Building the Kantorovich potential of four electrons on 13 sites of a honeycomb lattice

A finite lattice model has four electrons, at most one per site. Along two unit vectors at 60°, the sites are A (5,0), B (3,1), C (4,1), D (1,2), E (2,2), F (0,3), G (2,3), H (3,3), J (0,4), K (1,4), L (3,4), M (1,5), P (2,5):

         A
      B C
   D E
  F   G H
   J K   L
      M P

The Coulomb pair energy 60/r is rounded to w = 60, 35, 30, 23, 20, 17, 17, 15, 14, 13 at squared distances r² = 1, 3, 4, 7, 9, 12, 13, 16, 19, 21. The mean occupations are ρ = A 0.1, B 0.3, C 0.3, D 0.3, E 0.4, F 0.2, G 0.5, H 0.4, J 0.3, K 0.4, L 0.3, M 0.3, P 0.2. A plan is a mixture of configurations (lists of occupied sites) with these means, and V is the least mean repulsion of any plan. No quantum state with these occupations has less.

The pair energies are
   B  C  D  E  F  G  H  J  K  L  M  P
A 35 60 17 23 14 20 23 13 15 17 13 14
B    60 35 60 23 35 30 20 23 20 17 17
C       23 35 17 30 35 17 20 23 17 17
D          60 60 35 23 35 30 17 20 17
E             35 60 35 30 35 23 23 20
F                30 20 60 35 17 23 17
G                   60 35 60 35 35 30
H                      23 35 60 30 35
J                         60 20 35 23
K                            30 60 35
L                               35 60
M                                  60

Given any potential u on the sites, call a configuration's repulsion minus its sum of u its net energy. If c is the lowest of the 715 net energies, averaging gives V ≥ c + Σ u_i ρ_i. Start from u = 0. The lowest configurations are ADJL, ADJP, ADLM, AFLM, so V ≥ c = 17 + 13 + 17 + 35 + 17 + 20 = 119.

If every lowest configuration has at most k electrons in a set S, but ρ(S) > k, raising u on S by δ gains δ(ρ(S) − k), until a fuller configuration ties. Each step scans many sets for an S with a large gain. It lists the configurations that are lowest, then one that ties with them soonest and its present net energy.
1. S = BCDEFGHJK has ρ = 3.1 but gets at most 2 from ADJL, ADJP, ADLM, AFLM. CDJP has 3 there, at 132, so δ = 13. Now u = (0, 13, 13, 13, 13, 13, 13, 13, 13, 13, 0, 0, 0), c = 93, V ≥ 133.3.
2. S = BCEGHKLMP has ρ = 3.1 but gets at most 2 from ADJL, ADJP, CDJP. CEFP has 3 there, at 141 − 13 − 13 − 13 = 102, so δ = 9. Now u = (0, 22, 22, 13, 22, 13, 22, 22, 13, 22, 9, 9, 9), c = 75, V ≥ 143.2.
3. S = BDEGJKM has ρ = 2.5 but gets at most 2 from CDJP, CEFP, CFGP, CFHP, CFKP. ABJM has 3 there, at 133 − 22 − 13 − 9 = 89, so δ = 14. Now u = (0, 36, 22, 27, 36, 13, 36, 22, 27, 36, 9, 23, 9), c = 47, V ≥ 150.2.
4. S = EGHKLMP has ρ = 2.5 but gets at most 2 from ABJM, BDHM, BDKL, BHJM, CDJP. CEKP has 3 there, at 162 − 22 − 36 − 36 − 9 = 59, so δ = 12. Now u = (0, 36, 22, 27, 48, 13, 48, 34, 27, 48, 21, 35, 21), c = 23, V ≥ 156.2.
5. S = DEFGHJK has ρ = 2.5 but gets 2 from BDHM, BDKL, BHJM, CEKP. BDHK has 3 there, at 176 − 36 − 27 − 34 − 48 = 31, so δ = 8. Now u = (0, 36, 22, 35, 56, 21, 56, 42, 35, 56, 21, 35, 21), c = 7, V ≥ 160.2.
6. S = G has ρ = 0.5 but gets none from BDHK, BDHM, BDKL, BHJM, CEKP. BGJP has 1 there, at 160 − 36 − 56 − 35 − 21 = 12, so δ = 5. Now u = (0, 36, 22, 35, 56, 21, 61, 42, 35, 56, 21, 35, 21), c = 7, V ≥ 162.7.
7. S = DEFGHLP has ρ = 2.3 but gets at most 2 from BDHK, BDHM, BDKL, BGJP, BHJM, CDGM, CEKP. EFHM has 3 there, at 166 − 56 − 21 − 42 − 35 = 12, so δ = 5. Now u = (0, 36, 22, 40, 61, 26, 66, 47, 35, 56, 26, 35, 26), c = −3, V ≥ 164.2.
8. S = GHL has ρ = 1.2 but gets at most 1 from BDHK, BDHM, BDKL, BGJP, CDGM, CEKP, EFHM, EHJP. BGJL has 2 there, at 165 − 36 − 66 − 35 − 26 = 2, so δ = 5. Now u = (0, 36, 22, 40, 61, 26, 71, 52, 35, 56, 31, 35, 26), c = −8, V ≥ 165.2.
9. S = EGK has ρ = 1.3 but gets at most 1 from BDHK, BDHM, BDKL, BGJL, BGJP, CDGM, EFHM, EHJP. AEKL has 2 there, at 143 − 61 − 56 − 31 = −5, so δ = 3. Now u = (0, 36, 22, 40, 64, 26, 74, 52, 35, 59, 31, 35, 26), c = −11, V ≥ 166.1.
10. S = DEFGJK has ρ = 2.1 but gets 2 from AEKL, BDHK, BDKL, BGJL, BGJP, CDGM, EFHM, EHJP. EFHK has 3 there, at 195 − 64 − 26 − 52 − 59 = −6, so δ = 5. Now u = (0, 36, 22, 45, 69, 31, 79, 52, 40, 64, 31, 35, 26), c = −21, V ≥ 166.6.
11. S = GHKLMP has ρ = 2.1 but gets 2 from AEKL, BDHK, BDKL, BGJL, BGJP, CDGM, EFHK, EFHM, EHJP. EHKP has 3 there, at 195 − 69 − 52 − 64 − 26 = −16, so δ = 5. Now u = (0, 36, 22, 45, 69, 31, 84, 57, 40, 69, 36, 40, 31), c = −31, V ≥ 167.1.

No set is short now, yet the lowest configurations still can't be mixed into ρ. Maximizing over all potentials at once, a linear program, gives u = (2, 34, 25, 40, 63, 31, 82, 59, 41, 70, 36, 41, 31), c = −28 and V ≥ 167.5. Its lowest configurations do yield a plan, which attains that bound:
probability | configuration | repulsion | sum of u
0.3 | CDGM | 23 + 30 + 17 + 35 + 20 + 35 = 160 | 188
0.2 | BGJL | 35 + 20 + 20 + 35 + 35 + 20 = 165 | 193
0.1 | AEKL | 23 + 15 + 17 + 35 + 23 + 30 = 143 | 171
0.1 | BFHK | 23 + 30 + 23 + 20 + 35 + 35 = 166 | 194
0.1 | EFHK | 35 + 35 + 35 + 20 + 35 + 35 = 195 | 223
0.1 | EHJP | 35 + 30 + 20 + 23 + 35 + 23 = 166 | 194
0.1 | EHKP | 35 + 35 + 20 + 35 + 35 + 35 = 195 | 223
Hence V = 0.3·160 + 0.2·165 + 0.1·143 + 0.1·166 + 0.1·195 + 0.1·166 + 0.1·195 = 167.5, which is 83.48 below the mean field, Σ_{i<j} w_ij ρ_i ρ_j = 250.98. Relative to that 83.48, the gap was 58% initially, 21% after step 3, 5.7% after step 6, 1.7% after step 9 and 0.48% after step 11.